Frustrating spins 1 on a strip of 4 edge-sharing triangles

All 6 sites have spin s = 1. H = Σ J Sᵢ·Sⱼ over 9 bonds:
J = 3 on 1–3, 2–4, 3–5, 4–6
J = 1 on 2–3, 4–5
J = x on 1–2, 3–4, 5–6
As x rises from 0, bound the first point x* at which the ground state's total spin changes.

Bounds are rounded outwards (lower ones down, upper ones up), and the intercepts and slopes of the states' lines are rounded up. Percentages come from the printed bounds.

Write H = A + xB. For x ≤ 0, Lieb–Mattis applies to the sublattices {1,2,5,6} and {3,4}, of spins 4×1 = 4 and 2×1 = 2, so S = 2. Let E be the lowest energy with S = 2, and F that of the other 6 sectors. Certified diagonalization (<0.1 s) gives, at x = 0:
S | multiplets | energy ≥ | slope ⟨B⟩ ≤
0 | 15 | −16.726 | −2.288
1 | 36 | −17.849 | −0.215
2 | 40 | −19.255 | 2.261
3 | 29 | −13.275 | 2.655
4 | 15 | −5.965 | 2.525
5 | 5 | 3.394 | 2.971
The one sector left out has energy ≥ 13.999.

Split B into solvable pieces:
  S₁·S₂ ≥ −1×(1 + 1) = −2; likewise S₅·S₆
  S₃·S₄ ≥ −1×(1 + 1) = −2
So B ≥ −2×2 − 2 = −6. By Weyl, F ≥ −17.849 − 6x while E's state at x = 0 gives E ≤ −19.254 + 2.261x, so x* ≥ 1.405/8.261 ≥ 0.170.

E and F are concave, so they lie above their chords and below their states' lines ⟨A⟩ + x⟨B⟩. The spin holds while one of E's lines is under F's chords, and has changed once one of F's lines is under E's chords. A coarse scan first finds the spin changed at x = 1, so start there.
x = 1: E ≥ −17.524 with line −18.43 + 0.907x, and F ≥ −19.484 (S = 0) with line −16.287 − 3.196x.
  −19.254 + 2.261x minus F's chord is −1.405 at 0 and 2.491 at 1, so x* ≥ 1×1.405/3.896 ≥ 0.36.
  −16.287 − 3.196x minus E's chord is 2.968 at 0 and −1.959 at 1, so x* ≤ 1×2.968/4.927 ≤ 0.61.
x = 0.5: E ≥ −18.226 with line −19.127 + 1.805x, and F ≥ −18.139 (S = 1) with line −17.659 − 0.959x.
  [0, 0.5] is safe: at worst, at 0.5, −18.224 < −18.139.
  −19.127 + 1.805x minus F's chord is −0.0855 at 0.5 and 2.162 at 1, so x* ≥ 0.5 + 0.5×0.0855/2.2475 ≥ 0.519.
  −17.659 − 0.959x minus E's chord is 0.0875 at 0.5 and −1.094 at 1, so x* ≤ 0.5 + 0.5×0.0875/1.1815 ≤ 0.538.
x = 0.55: E ≥ −18.1371 with line −19.0936 + 1.7393x, and F ≥ −18.189 (S = 1) with line −17.6173 − 1.0392x.
  −19.0936 + 1.7393x minus F's chord is −0.08495 at 0.5 and 0.052015 at 0.55, so x* ≥ 0.5 + 0.05×0.08495/0.136965 ≥ 0.5310.
  −17.6173 − 1.0392x minus E's chord is 0.0891 at 0.5 and −0.05176 at 0.55, so x* ≤ 0.5 + 0.05×0.0891/0.14086 ≤ 0.5317.

So 0.5310 ≤ x* ≤ 0.5317. The width is 0.13% of the lower end, and Weyl's bound reached 32% of that end. To first order in x, S = 0 would cross at (−16.726 + 19.255)/(2.261 + 2.288) ≈ 0.556. Classical spins start to cant near 0.561. Further diagonalization finds a ground state with S = 1 at x = 0.533; S = 0 at x = 1, 1.5, 2, 3, 5 and 10.